Random pinning in a harmonic chain of linked triangles: the zero-point energy

Atoms of mass 1 on the infinite chain of linked triangles (each triangle has a base AA and a tip B, and a link joins each base to the next) have one displacement x each. An A site (2/3 of all) has 1 tip bond, 1 base bond and 1 link bond, and a B site has 2 tip bonds. A bond costs ½K(x_i − x_j)², with K = 10 (tip), 20 (base) and 1 (link), and each site has a tether 5x². Independently, with probability 1/5, each tether is removed.
Bound the quantum ground-state energy per atom, e, with ħ = 1.

Bounds and ranges, including those in percent, are rounded outwards (lower ends down, upper ends up). Gaps and other percentages come from the printed bounds.

Let ξ = 1 or 0 be the factor on a tether's stiffness, so that ξ_k = ⟨ξᵏ⟩ = 0.8 for every k ≥ 1. With D the force-constant matrix in mass-weighted coordinates, e = ½ tr √D per atom. This is 2.904103 to 2.904104 if every ξ = 1, and 2.229095 to 2.229161 if every ξ = 0. It is jointly concave in the ξ's and, as a trace norm, jointly convex in their square roots. By Jensen's inequality, the uniform crystal with ξ = 0.8 gives e ≤ 2.8023, and that with ξ = 0.64 = ⟨√ξ⟩² gives e ≥ 2.7152. Raising one ξ lowers D^(−1/2), and with it the slope of e in any other, so e is also concave in the probability. Two pure domains thus give e ≥ 4/5 × 2.904103 + 1/5 × 2.229095 ≥ 2.7691.

At most μ₀ = 1 mode per atom can have ω > 0. The moments μ_k = tr Dᵏ per atom are sums over closed walks on the atoms. Staying has the weight (31 + 10ξ)/m on A and (20 + 10ξ)/m on B, and stepping along a bond −K/m. Using one tether j times brings a factor ξ_j:
μ₁ = 82/3 + 10ξ₁ = 106/3
μ₂ = 3524/3 + (1640/3)ξ₁ + 100ξ₂ = 1692
μ₃ = 160768/3 + 35240ξ₁ + 8200ξ₂ + 1000ξ₃ = 267424/3
μ₄ = 7628176/3 + (6430720/3)ξ₁ + (1874000/3)ξ₂ + (240400/3)ξ₁² + (328000/3)ξ₃ + 10000ξ₄ = 14712208/3

Now 2e sums ω over the modes, and μ_k sums ω²ᵏ. By Hölder's inequality, e ≤ ½√(μ₀μ₁) ≤ 2.9721 and e ≥ ½√(μ₁³/μ₂) ≥ 2.5529. Polynomials that are nonnegative for ω ≥ 0 and have no odd power beyond ω, summed over the modes, do better:
(ω − 4)²(ω − 7)²(ω² + 22ω + 149) = ω⁶ − 158ω⁴ + 13605ω² − 74536ω + 116816 ≥ 0, so 149072e ≤ 116816μ₀ + 13605μ₁ − 158μ₂ + μ₃, or e ≤ 2.8130.
ω(ω − 5)²(ω − 8)²(209ω³ + 5434ω² + 50441ω + 175760) = 209ω⁸ − 38802ω⁶ + 2673089ω⁴ − 102084800ω² + 281216000ω ≥ 0, so 562432000e ≥ 102084800μ₁ − 2673089μ₂ + 38802μ₃ − 209μ₄, or e ≥ 2.6990.

Such polynomials with n double roots need the moments up to μ_2n, and the best roots are Gauss nodes. The moments are exact, from an expansion in the fluctuations of ξ with the listed number of terms.
n | μ_2n/μ_(2n−1) | terms | e ≥ | e ≤ | gap/upper bound | seconds from n − 1 to n
2 | 55.0 | 24 | 2.710 | 2.809 | 3.5% | 0.002
3 | 57.6 | 60 | 2.7783 | 2.7917 | 0.48% | 0.002
4 | 59.0 | 135 | 2.7835 | 2.7903 | 0.24% | 0.004
5 | 59.7 | 286 | 2.78673 | 2.78939 | 0.095% | 0.005
6 | 60.1 | 587 | 2.78819 | 2.78923 | 0.037% | 0.007
8 | 60.4 | 2274 | 2.78870 | 2.78907 | 0.013% | 0.02
10 | 60.6 | 8232 | 2.788817 | 2.789020 | 0.0073% | 0.07
12 | 60.8 | 28651 | 2.788925 | 2.789000 | 0.0027% | 0.3
14 | 60.9 | 97054 | 2.788990 | 2.788998 | 0.00029% | 1
In all, 2.788990 ≤ e ≤ 2.788998.

The random mixture lies 0.717% to 0.719% above two pure domains. At other probabilities, with n = 15:
probability | μ₁ | μ₂ | e ≥ | e ≤ | excess over domains
0.1 | 109/3 | 5270/3 | 2.847275 | 2.847277 | 0.375% to 0.377%
0.25 | 209/6 | 4979/3 | 2.759225 | 2.759233 | 0.872% to 0.874%
0.5 | 97/3 | 1498 | 2.602615 | 2.602747 | 1.401% to 1.409%
0.75 | 179/6 | 4009/3 | 2.42855 | 2.42958 | 1.27% to 1.33%
0.9 | 85/3 | 3718/3 | 2.31208 | 2.31439 | 0.6% to 0.8%